⁴³Sc in the f7/2–p3/2 shell model with a surface delta force, spin 5/2

⁴³Sc is modelled as one proton and two neutrons outside an inert ⁴⁰Ca core, in the finite basis of the orbits 0f7/2 and 1p3/2 at ε = 0 and 2.1 MeV. They interact only through the surface delta force −4πA δ(Ω₁₂), with all radial integrals set to 1 and A = 0.7 MeV for pairs of isospin 0 and 0.5 MeV for isospin 1. Bound E, the lowest of the 14 levels with spin I = 5/2.

Bounds are rounded outwards (lower ones down, upper ones up). Gaps come from the printed numbers, and each set of other percentages is rounded to sum to 100%, counting any unlisted rest.

Diagonal elements of the interaction V, in MeV:
f7/2–f7/2, J = 0…7: −2.00, −1.47, −0.48, −0.69, −0.23, −0.66, −0.12, −1.14
f7/2–p3/2, J = 2…5: −0.96, −1.07, −0.09, −1.87 (T = 0) and −1.03, 0, −0.32, 0 (T = 1)
p3/2–p3/2, J = 0…3: −1.00, −0.84, −0.20, −0.84
Between J = 0 pairs in f7/2, p3/2, V ≈ [−2.00, −1.41; −1.41, −1.00].

Average over all determinants of protons (f7/2)¹, neutrons (f7/2)². Pair counts times means of the unrounded V, isospin 0 then 1, are (9/8)·(−0.933) + 1.875·(−0.286) for f7/2–f7/2. With Σε = 0, this centroid, taken without regard to spin, is −1.59.

H is the sum over 3 pairs of V + (ε₁ + ε₂)/2, whose lowest eigenvalues, with their (J, T), are at least −2.549 (0, 1), −1.852 (1, 0), −1.837 (5, 0) and −1.705 (3, 0). So E ≥ 3·(−2.549) ≥ −7.65.

Minimizing ⟨H⟩ over two-body density matrices that obey necessary conditions gives a lower bound. Coupled to good angular momentum, the matrix has 30 entries, with ⟨I²⟩ = 35/4 (which fixes the spin only on average) and ⟨T²⟩ ≥ 3/4. D, Q and G require ⟨O†O⟩ ≥ 0 for O = aa, a†a† and a†a, and T1 and T2 require ⟨O†O + OO†⟩ ≥ 0 for a†a†a† and a†a†a, in blocks labelled by the rank and isospin of O. Where a row's optimum clearly violates a block not yet imposed, one is named.
conditions | blocks, largest size | E ≥ | gap | violated eigenvalue | time
D | 12, 3 | −6.48 | 247% | G(3, 0): −0.044 | 30 ms
DQ | 24, 3 | −6.48 | 247% | G(3, 0): −0.044 | 50 ms
DG | 28, 4 | −6.23 | 229% | T2(7/2, 1/2): −0.029 | 40 ms
DQG | 40, 4 | −6.23 | 229% | T2(7/2, 1/2): −0.029 | 50 ms
+T1 | 58, 12 | −6.23 | 229% | T2(7/2, 1/2): −0.029 | 0.1 s
+T2 | 79, 34 | −5.95 | 209% | – | 0.3 s
From above, diagonalization (71 states, 40 ms) gives −3.00. So −5.95 ≤ E ≤ −3.00 MeV, with the lower bound from the +T2 row, whose own certificate isn't printed. Gaps to that upper bound are shares of 1.41 MeV, the trial state's gain below the centroid.

In the trial state, the DQG certificate's squares make up its gap of 3.23 MeV (D 61%, G 39%). Of its 16 G blocks, these matter most. Listed, from unrounded values, are the lowest eigenvalue at the DQ optimum, the MeV lost if the block is dropped, its squares' value in the trial state, and the main transitions in its leading square.
block | eigenvalue | loss | value | transitions
(3, 0) | −0.04 | 0.026 | 0.56 | 63% f7/2→f7/2, 21% p3/2→f7/2, 8% f7/2→p3/2
(5, 0) | 0.01 | 0.012 | 0.64 | 48% f7/2→f7/2, 38% p3/2→f7/2, 14% f7/2→p3/2

The orbits' occupations (uncertified), and the number of pairs in the fullest J = 0 isotriplet:
optimum | f7/2 | p3/2 | pairs
DQ | 2.38 | 0.62 | 1.50
DQG | 2.50 | 0.50 | 1.49
+T1 | 2.50 | 0.50 | 1.49
+T2 | 2.53 | 0.47 | 1.35
diagonalization | 2.65 | 0.35 | 0

The lowest level of each of these spins, with the same H, has these two lower bounds and upper bound:
I | DQG | +T2 | E ≤
1/2 | −6.17 | −6.02 | −3.06
3/2 | −6.25 | −6.02 | −4.50
5/2 | −6.23 | −5.95 | −3.00
7/2 | −6.11 | −5.79 | −4.90
9/2 | −5.91 | −5.43 | −2.77
11/2 | −5.42 | −4.98 | −3.31
13/2 | −4.71 | −4.43 | −2.13
These figures can't order I = 1/2, 3/2, 5/2, 9/2 or 11/2 against I = 7/2. Above the I = 7/2 level, I = 13/2 lies at 0.47 to 3.66 MeV. A mixture of the I = 3/2 and 7/2 trial states has the same ⟨I²⟩ as I = 5/2 and an energy of at most −4.66, so no further positivity condition could lift that spin's bound above that energy.